Is the CCSD density matrix that of any state? HNSiNH with its H1–N1–Si–N2 dihedral at 120°, (6e, 6o)

The model geometry is C2, with these bond lengths in Å: each Si–N 1.57; N1–H1, N2–H2 1.01. Angles: N2–Si–N1 162°, H1–N1–Si 133°. Dihedral: N2–Si–N1–H1 138°. From there the two halves turn rigidly about Si–N1, until the dihedral H1–N1–Si–N2 is 120°. H is the Coulomb Hamiltonian of 6 electrons in the 6 natural orbitals of a singlet CASSCF/cc-pVDZ solution, with 12 inner orbitals kept full. This finite model is defined by its integrals in double precision, and its lower bounds say nothing about the continuum.

Orbitals (main atomic weights):
1: σ(Si–N1); N1 2p 43%, N1 2s 27%
2: π(Si–N1); N1 2p 77%, Si 3p 16%
3: π(Si–N1); N1 2p 73%, Si 3p 16%
4: π*(Si–N); Si 3p 34%, N1 2p 25%, non-valence 19%
5: π*(Si–N); Si 3p 44%, N1 2p 21%, non-valence 25%
6: σ*(Si–N1); Si 3p 29%, Si 3s 23%, N1 2p 14%, non-valence 19%

The determinant Φ with occupations |222000⟩ lies at −398.9033 hartree. E is H's lowest singlet eigenvalue, in millihartree (mEh) from there, and −E will be called the correlation energy. Which positivity conditions do the CCSD moments break, and does that take the CCSD energy below E?

Energy bounds are rounded outwards (lower ones down, upper ones up), and the Hartree–Fock, MP2, CCSD and CCSD(T) energies towards E. The bounds' gaps, and the percentages that follow, come from the printed numbers.

⟨H⟩ is linear in the one- and two-electron density matrices (the moments), so its minimum under conditions that every state obeys is a lower bound, here certified in interval arithmetic. The minimizing moments are called the optimum. With annihilators a, occupations n = a†a and their total N, ⟨B†B⟩ ≥ 0 for any linear combination B of monomials aa (D), a†a† (Q) or a†a (G). For aaa (T1) or a†aa (T2), the three-electron terms cancel in ⟨B†B + BB†⟩ ≥ 0. The moments are spin-invariant, and obey the sum rules ⟨X(N − 6)⟩ = ⟨XS_z⟩ = 0 for X = 1 or a†a.

Full CI (175 singlet functions) gives a state Ψ with the leading weights |222000⟩ 0.948, |211110⟩ 0.012, |220200⟩ 0.011, |202020⟩ 0.0089, |112011⟩ 0.0065, |121101⟩ 0.0060. Ψ proves E ≤ −95.486 and is numerically exact, so a lower bound's gap to that is its own slack. MP2, CCSD (iterated from the CISD amplitudes) and CCSD(T) are floating-point values for the same H, on the restricted Hartree–Fock solution that Φ relaxes to. Its HOMO–LUMO gap is 0.82 hartree. In mEh from Φ, it lies at −0.180, MP2 at −90.264, CCSD at −94.617 and CCSD(T) at −94.766.

The CCSD moments are symmetrized matrix elements between its left (Λ) and right states. They obey the sum rules and give its energy, but since the two states differ, squares need not be positive. Like the optima, they are uncertified. In this selection, n with no arrow counts both spins, and S is an orbital's spin.
rounded mean of | Ψ | CCSD | DQG+T1+T2 | DQG
n₁ | 1.978 | 1.978 | 1.977 | 1.976
n₂ | 1.960 | 1.961 | 1.959 | 1.957
n₃ | 1.956 | 1.957 | 1.955 | 1.952
n₄ | 0.044 | 0.043 | 0.045 | 0.048
n₅ | 0.040 | 0.039 | 0.041 | 0.043
n₆ | 0.022 | 0.022 | 0.023 | 0.024
a†₄↑a†₄↓a₃↓a₃↑ | −0.108 | −0.107 | −0.108 | −0.115
a†₅↑a†₅↓a₂↓a₂↑ | −0.096 | −0.095 | −0.097 | −0.098
a†₆↑a†₆↓a₁↓a₁↑ | −0.062 | −0.061 | −0.062 | −0.066
S₂·S₅ | −0.012 | −0.012 | −0.012 | −0.012
S₃·S₄ | −0.012 | −0.012 | −0.012 | −0.011

An eigenvalue is the least value of a condition's mean square over B with coefficients of norm 1. For the CCSD moments:
condition | eigenvalue | its operator B
D | −0.00015 | 0.67 a₄↓a₄↑ − 0.62 a₅↓a₅↑ − 0.27 a₅↓a₄↑ + 0.27 a₅↑a₄↓ + …
Q | −0.00015 | 0.72 a†₃↑a†₃↓ − 0.57 a†₂↑a†₂↓ + 0.26 a†₂↑a†₃↓ − 0.26 a†₂↓a†₃↑ + …
G | −0.00014 | 0.45 a†₃↑a₄↑ − 0.45 a†₃↓a₄↓ + 0.43 a†₂↑a₅↑ − 0.43 a†₂↓a₅↓ − 0.22 a†₃↑a₅↑ + …
T1 | above −10⁻⁵ | –
T2 | −0.00009 | 0.51 n₄↑a₃↑ + 0.26 n₆↑a₃↑ + 0.26 a†₄↓a₄↑a₃↓ + 0.25 n₄↓a₃↑ + 0.24 a†₆↑a₄↑a₁↑ + …

CCSD violates D, for example on orbitals 2, 3 [π(Si–N1)] and 4, 5 [π*(Si–N)]. Take B₁ = a₃↑a₂↑ and B₂ = a₅↑a₄↑.
rounded mean of | Ψ | CCSD
B₁†B₁ = n₂↑n₃↑ | 0.96034 | 0.96090
B₂†B₂ = n₄↑n₅↑ | 0.00260 | 0.00178
B₁†B₂ = a†₂↑a†₃↑a₅↑a₄↑ | −0.04355 | −0.04208
In the last column the cross term's size exceeds the Cauchy–Schwarz limit √(0.96090×0.00178) = 0.04136. For B = B₁ + 21B₂, ⟨B†B⟩ = 0.96090 + 441×0.00178 − 42×0.04208 = −0.02148, against 0.27784 in Ψ.

CCSD violates Q, for example on orbitals 2, 3 [π(Si–N1)] and 4, 5 [π*(Si–N)]. Take B₁ = a†₄↑a†₅↑ and B₂ = a†₂↑a†₃↑.
rounded mean of | Ψ | CCSD
B₁†B₁ = (1−n₄↑)(1−n₅↑) = 1 − n₄↑ − n₅↑ + n₄↑n₅↑ | 0.96047 | 0.96103
B₂†B₂ = (1−n₂↑)(1−n₃↑) = 1 − n₂↑ − n₃↑ + n₂↑n₃↑ | 0.00261 | 0.00178
B₁†B₂ = a₅↑a₄↑a†₂↑a†₃↑ = a†₂↑a†₃↑a₅↑a₄↑ | −0.04355 | −0.04208
In the last column the cross term's size exceeds the Cauchy–Schwarz limit √(0.96103×0.00178) = 0.04136. For B = B₁ + 21B₂, ⟨B†B⟩ = 0.96103 + 441×0.00178 − 42×0.04208 = −0.02135, against 0.28238 in Ψ.

CCSD violates G, for example on orbitals 2, 3 [π(Si–N1)] and 4, 5 [π*(Si–N)]. Take B₁ = a†₅↑a₃↓, B₂ = a†₄↑a₂↓ and B₃ = a†₃↑a₅↓.
rounded mean of | Ψ | CCSD
B₁†B₁ = n₃↓(1−n₅↑) = n₃↓ − n₃↓n₅↑ | 0.96290 | 0.96351
B₂†B₂ = n₂↓(1−n₄↑) = n₂↓ − n₂↓n₄↑ | 0.96279 | 0.96340
B₃†B₃ = (1−n₃↑)n₅↓ = n₅↓ − n₃↑n₅↓ | 0.00502 | 0.00424
B₁†B₂ = a†₃↓a₅↑a†₄↑a₂↓ = −a†₃↓a†₄↑a₅↑a₂↓ | −0.00182 | −0.00184
B₁†B₃ = a†₃↓a₅↑a†₃↑a₅↓ = −a†₃↑a†₃↓a₅↓a₅↑ | 0.01407 | 0.01403
B₂†B₃ = a†₂↓a₄↑a†₃↑a₅↓ = a†₂↓a†₃↑a₅↓a₄↑ | −0.06433 | −0.06306
For B = B₁ − 4B₂ − 57B₃, the last column gives ⟨B†B⟩ = 0.96351 + 16×0.96340 + 3249×0.00424 + 8×0.00184 − 114×0.01403 − 456×0.06306 = −0.18639, against 1.75362 in Ψ.

The lower bounds L are:
conditions | L | gap over −E | seconds
DQ | −545.268 | 471% | 0.08
DQG | −98.882 | 3.6% | 0.2
DQG+T1 | −97.622 | 2.2% | 0.3
DQG+T1+T2 | −95.917 | 0.45% | 1.7
Each comes with an identity ⟨H⟩ − L = a sum of squares, which holds for any moments that obey the sum rules. Split by condition, the certificates found give, in mEh:
certificate | moments | D | Q | G | T1 | T2 | rounding | ⟨H⟩ − L
DQ | Ψ | 225.527 | 224.255 | – | – | – | 0.000 | 449.782
DQ | CCSD | 225.846 | 224.805 | – | – | – | 0.000 | 450.651
DQG | Ψ | 0.224 | 0.228 | 2.944 | – | – | 0.000 | 3.396
DQG | CCSD | 0.178 | 0.190 | 3.898 | – | – | −0.001 | 4.265
DQG+T1 | Ψ | 0.035 | 0.078 | 1.751 | 0.271 | – | 0.001 | 2.136
DQG+T1 | CCSD | −0.007 | −0.024 | 2.781 | 0.255 | – | 0.000 | 3.005
DQG+T1+T2 | Ψ | 0.000 | 0.000 | 0.231 | 0.001 | 0.198 | 0.001 | 0.431
DQG+T1+T2 | CCSD | 0.000 | 0.000 | 0.961 | 0.001 | 0.337 | 0.001 | 1.300

CCSD is at least 0.869 mEh above E (about 0.91% of −E), although no state has its moments. CCSD(T) is at least 0.720 mEh above E (about 0.75% of −E). MP2 is at least 5.222 mEh above E (about 5.5% of −E).